Choosing moments to bound the energy of a 12-site piece of the triangular lattice in the attractive Hubbard model

The sites, with one orbital each, lie on a triangular grid:

   1   2   3
 4       5   6   7
   8   9      10
    11  12

The 17 nearest-neighbour bonds are 1–2–3, 5–6–7, 8–9, 11–12, 1–4, 2–5, 3–5, 3–6, 4–8, 5–9, 6–10, 7–10, 8–11, 9–11 and 9–12. The Hamiltonian is H = −t Σ hᵢⱼ + Σ εᵢnᵢ + U Σ nᵢ↑nᵢ↓, where hᵢⱼ = Σσ (c†ᵢσ cⱼσ + h.c.) hops along a bond. Here t = −1 and U = −4, so energies are in units of |t|. The site energy εᵢ is 3 on site 1, and 0 elsewhere.

E₀ is the lowest energy of this finite lattice model with 12 electrons. Which of 11 families of constraints raise a lower bound on it most cheaply?

Bounds are rounded outwards (lower ones down, upper ones up), and in the table of candidates, shares between 1.5% and 2% are rounded down. Unless stated otherwise, gaps and percentages come from the printed numbers.

The one-electron levels are −2.169, −1.728, −1.431, −1, −0.813, −0.565, −0.460, 0.549, 1.470, 2.530, 2.910 and 3.706, so 12 free electrons close a shell below a gap of 0.105, at a total of −15.41. With the interaction, the best determinant found gives E₀ ≤ −30.3499, and a Lanczos vector of spin 0 over 853,776 determinants gives E₀ ≤ −31.9535. Their difference, 1.6036, serves as the correlation energy.

A ground state makes the matrix ⟨A†B⟩ positive semidefinite for A, B in any list of operators, and has ⟨A†(Σnᵢ − 12)⟩ = 0, so the least ⟨H⟩ under these conditions is a lower bound. The first list has 1, cᵢσ, nᵢ, nᵢ↑nᵢ↓, cᵢ↑cᵢ↓, the spins Sᵢ and their adjoints. Averaging over spin rotations and the symmetry (7↔10) leaves 413 unknown moments, and the bound is −39.4113, which up to rounding is the free value plus U for six pairs. No state has the optimal moments found. They make site 8 empty, single and double with probabilities p₀ = 0.524, p₁ = 0.000 and p₂ = 0.476, for which Cauchy–Schwarz limits √(⟨h₄₈⟩² + ⟨h₈₉⟩² + ⟨h₈,₁₁⟩²) to √(8p₁)(√p₀ + √p₂) = 0.00, yet they have √(1.682² + 0.556² + 0.774²) = 1.93.

At site 2 the equations of motion are
  [c₂↑, H] = c₁↑ + c₃↑ + c₅↑ − 4n₂↓c₂↑,
  [n₂↓c₂↑, H] = −4n₂↓c₂↑ + (n₂↓c₁↑ − S⁻₂c₁↓ + c†₁↓c₂↑c₂↓) + (n₂↓c₃↑ − S⁻₂c₃↓ + c†₃↓c₂↑c₂↓) + (n₂↓c₅↑ − S⁻₂c₅↓ + c†₅↓c₂↑c₂↓).
They suggest some of these 11 candidates, each taken together with adjoints, spin-rotated images and i ↔ j:
- Hubbard operators: nᵢ↓cᵢ↑ on the 12 sites
- hops: Σσ c†ᵢσ cⱼσ on the 17 bonds
- singlet pairs: cᵢ↑cⱼ↓ − cᵢ↓cⱼ↑ on the 17 bonds
- spin-dressed electrons: Sᶻᵢcⱼ↑ + S⁻ᵢcⱼ↓ on the 17 bonds
- pair-dressed holes: c†ⱼ↓cᵢ↑cᵢ↓ on the 17 bonds
- spin-3/2 operators: S⁺ᵢcⱼ↓ on the 17 bonds
- spin-dressed Hubbard operators: Sᶻᵢ(nⱼ↓ − ½)cⱼ↑ + S⁻ᵢ(nⱼ↑ − ½)cⱼ↓ on the 17 bonds
- distant charge dressings: nᵢcₖ↑ on the 18 pairs i, k two bonds apart
- distant hops: c†ᵢσ cₖσ′ on the 18 pairs i, k two bonds apart
- two-site density matrices: ρ ⪰ 0 on the 17 bonds
- three-site density matrices: ρ ⪰ 0 on the 25 connected triples

Each round tries every candidate left. The table gives the share of the remaining gap that it closes, and in brackets the moments that it adds. Of those that close at least 2% and a third of the round's largest share, the best per added moment is kept. A row ends when its family is kept, and too large means over 3500 moments. We stop after six rounds. Figures for sets whose bounds aren't printed use unrounded values.

candidate | round 1 | round 2 | round 3 | round 4 | round 5 | round 6
Hubbard operators | 83% (167) | 72% (120)
hops | 50% (551) | 21% (520) | 1.6% (520) | 4% (492) | 0.1% (492) | 2% (356)
singlet pairs | 0% (298) | 12% (267) | 1.7% (267) | 3% (267) | <0.1% (267) | 1% (185)
spin-dressed electrons | 56% (753) | 25% (706) | 25% (961)
pair-dressed holes | 0% (706) | 21% (675) | 21% (957) | 33% (1609) | 19% (1609) | too large
spin-3/2 operators | 0% (555) | 8% (523) | 1.9% (523) | 26% (320)
spin-dressed Hubbard operators | 20% (825) | 31% (778) | 15% (961) | 18% (1545) | 18% (1545) | too large
distant charge dressings | 0% (781) | 4% (781) | 7% (1001) | 8% (1827) | too large | too large
distant hops | 5% (894) | 10% (894) | <0.1% (862) | 0.2% (767) | 0% (767) | too large
two-site density matrices | 44% (47)
three-site density matrices | 72% (1633) | 50% (1586) | 35% (1538) | 38% (1271) | 21% (1271)

round | added | moments | largest block | seconds for the kept set | E₀ ≥ | gap/correlation energy
1 | two-site density matrices | 460 | 22 | 0.2 | −36.1518 | 262%
2 | Hubbard operators | 580 | 22 | 0.4 | −33.1326 | 74%
3 | spin-dressed electrons | 1541 | 53 | 2.4 | −32.8410 | 55%
4 | spin-3/2 operators | 1861 | 53 | 4.4 | −32.6063 | 41%
5 | three-site density matrices | 3132 | 53 | 15 | −32.4685 | 32%
6 | hops | 3488 | 53 | 19 | −32.4581 | 31%

The pair-dressed holes work together with the two-site density matrices: they raise the bound by under 0.001 in round 1, but by 0.898 in round 2. Once the two-site density matrices are in, the gain from spin-dressed electrons falls from 4.190 to 1.030. Leaving one family out of the final set multiplies its gap by 1.00 (two-site density matrices), 1.84 (Hubbard operators), 1.32 (spin-dressed electrons), 1.06 (spin-3/2 operators), 1.29 (three-site density matrices) and 1.02 (hops).

Here are some uncertified moments of the optima found, beside the symmetry-averaged trial state's. Some spin correlations are left out.

moment | round 1 | round 2 | round 6 | trial state
⟨n₁⟩ | 0.173 | 0.063 | 0.059 | 0.047
⟨n₂⟩ | 1.273 | 1.112 | 1.154 | 1.352
⟨n₃⟩ | 1.088 | 1.143 | 1.183 | 1.116
⟨n₄⟩ | 1.055 | 0.925 | 0.828 | 0.680
⟨n₅⟩ | 1.033 | 1.085 | 1.069 | 1.081
⟨n₆⟩ | 1.140 | 1.115 | 1.208 | 1.308
⟨n₇⟩ | 1.092 | 1.167 | 1.196 | 1.220
⟨n₁↑n₁↓⟩ | 0.052 | 0.004 | 0.003 | 0.002
⟨n₂↑n₂↓⟩ | 0.594 | 0.489 | 0.500 | 0.581
⟨n₃↑n₃↓⟩ | 0.494 | 0.471 | 0.484 | 0.442
⟨n₄↑n₄↓⟩ | 0.474 | 0.404 | 0.346 | 0.276
⟨n₅↑n₅↓⟩ | 0.469 | 0.424 | 0.406 | 0.408
⟨n₆↑n₆↓⟩ | 0.492 | 0.445 | 0.474 | 0.519
⟨n₇↑n₇↓⟩ | 0.463 | 0.490 | 0.498 | 0.499
⟨h₁₂⟩ | −0.734 | −0.392 | −0.408 | −0.407
⟨h₁₄⟩ | −0.676 | −0.340 | −0.301 | −0.211
⟨h₂₃⟩ | −0.909 | −0.889 | −0.860 | −0.901
⟨h₂₅⟩ | −0.741 | −0.751 | −0.702 | −0.749
⟨h₃₅⟩ | −0.671 | −0.856 | −0.857 | −0.895
⟨h₃₆⟩ | −1.078 | −0.776 | −0.733 | −0.641
⟨h₄₈⟩ | −1.233 | −1.128 | −1.100 | −1.007
⟨S₁·S₂⟩ | – | – | −0.019 | −0.017
⟨S₁·S₄⟩ | – | – | −0.012 | −0.008
⟨S₂·S₃⟩ | – | – | −0.052 | −0.058
⟨S₂·S₅⟩ | – | – | −0.039 | −0.046
⟨S₃·S₅⟩ | – | – | −0.055 | −0.063
⟨S₃·S₆⟩ | – | – | −0.038 | −0.034

With the multipliers checked in interval arithmetic, the families kept give −32.4581 ≤ E₀ ≤ −31.9535. For other values of U, here is the bracket with the first list and Hubbard operators, and the share of it that one more family closes. Families that would need 1800 moments or more in the original model are left out.

U | −8 | −2 | 1 | 2 | 4 | 8 | 16
E₀ ≤ | −52.732 | −22.924 | −12.369 | −9.757 | −5.586 | −1.592 | 0.622
E₀ ≥ | −54.186 | −23.700 | −12.834 | −10.751 | −7.466 | −3.839 | −0.954
hops | 0% | 0% | 0.1% | 2% | 2% | 1% | 1%
singlet pairs | 0% | 0% | 0% | 1% | 5% | 7% | 7%
spin-dressed electrons | 17% | 34% | 64% | 65% | 64% | 70% | 78%
pair-dressed holes | 20% | 21% | 11% | 10% | 8% | 9% | 6%
spin-3/2 operators | 0% | 0% | 0% | 0% | 0% | 0% | 0%
spin-dressed Hubbard operators | 15% | 14% | 12% | 16% | 19% | 38% | 68%
distant charge dressings | 4% | 10% | 8% | 5% | 3% | 1% | 0.1%
distant hops | 0% | 0% | 0% | 0% | 0% | 0% | 0%
two-site density matrices | 8% | 5% | 2% | 6% | 10% | 11% | 13%